The mixture A₆B₃ in a two-dimensional trap, with Gaussian forces

Six bosons A of mass 1 and three bosons B of mass 1 move in ℝ², each with p²/2m + ½mx² (ħ = ω = 1). A pair at distance r has V = −0.4 exp(−r²/2.25) for AA, V = 0.8 exp(−r²/2.25) for AB and V = 0.2 exp(−r²/2.25) for BB. E is the ground-state energy.

Bounds, including those on the pairs' levels, are rounded outwards (lower ones down, upper ones up). The gap and percentages come from the printed numbers.

The total mass is 6 + 3 = 9. Post's identity makes H − 1 a sum of pair terms ½wp² + ½kr² + V, with k = mm′/9 and w = (m + m′)²/(9mm′). Bazley's projection certifies their levels.
pair | number | k | w | √(wk) | first order | level ≥
AA | 15 | 1/9 | 4/9 | 0.2222 | 0.2222 − 0.2118 | −0.0116
AB | 18 | 1/9 | 4/9 | 0.2222 | 0.2222 + 0.4235 | 0.5312
BB | 3 | 1/9 | 4/9 | 0.2222 | 0.2222 + 0.1059 | 0.3214
So E ≥ 1 − 15 × 0.0116 + 18 × 0.5312 + 3 × 0.3214 = 11.3518.

The internal kinetic energy of A₆ and B₃ can be reshared, since any normalized mix of pᵢ − P/N, pⱼ − P′/N′ and two species' relative momentum is conjugate to r, with P and P′ their total momenta. A share s from N bosons of total mass M gives like pairs w = 4s/M, and n unlike pairs √w = Σ√(s(N − 1)²/Mn) + √((M + M′)²/9MM′n). A gives 0.9 (was 2/3) to AA and 0.1 (was 1/3) to AB; B gives 0.57 (was 2/3) to AB and 0.43 (was 1/3) to BB (0.30 s to optimize).
pair | w, rounded down | √(wk) | first order | level ≥
AA | 0.9 × 2/3 ≥ 0.60000 | 0.2582 | 0.2582 − 0.1968 | 0.0412
AB | [√(0.1 × 25/108) + √(0.57 × 2/27) + √(1/36)]² ≥ 0.27488 | 0.1748 | 0.1748 + 0.4709 | 0.5000
BB | 0.43 × 4/3 ≥ 0.57333 | 0.2524 | 0.2524 + 0.0995 | 0.3459
Now E ≥ 1 + 15 × 0.0412 + 18 × 0.5000 + 3 × 0.3459 = 11.6557.

From above take exp(−½Σar²), with a = 0.18 for AA, 0.031 for AB and 0.12 for BB. A pair has ⟨r²⟩ = R and ⟨exp(−r²/2.25)⟩ = (1 + R/2.25)^(−1), where R is its resistance in a network of conductances a. Modes within A have stiffness 6 × 0.18 + 3 × 0.031 = 1.173 and within B have stiffness 6 × 0.031 + 3 × 0.12 = 0.546. Energies are rounded up.
pair | R | (1/2)a(1/m + 1/m′) | (1/2)kR | ⟨V⟩ | all such pairs
AA | 2/1.173 ≈ 1.705 | 0.1800 | 0.0948 | −0.2275 | 0.7095
AB | (5/6)/1.173 + (2/3)/0.546 + 1/0.5580 ≈ 3.724 | 0.0310 | 0.2069 | 0.3014 | 9.7074
BB | 2/0.546 ≈ 3.663004 | 0.1200 | 0.2036 | 0.0762 | 1.1994
With the centre of mass, E ≤ 12.6163.

So 11.6557 ≤ E ≤ 12.6163. The gap 0.9606 is 11% of the trial state's Σ|⟨V⟩| = 9.07, and resharing closed 24% of Post's. Gaussians of the unrounded widths overshoot the reshared levels by totals of 0.0307 for AA, 0.8138 for AB and 0.0365 for BB, leaving 0.0796 for the trial state's extra kinetic energy and rounding. Repulsion wins, as E is above the free 9.

Changing only AB gives:
V for AB | A's share to AB | Post | reshared | upper
−0.8 exp(−r²/2.25) | 0.441 | −3.216 | −2.936 | −2.869
0.4 exp(−r²/2.25) | 0.08 | 9.098 | 9.414 | 9.582
1.6 exp(−r²/2.25) | 0.16 | 13.801 | 13.950 | 17.239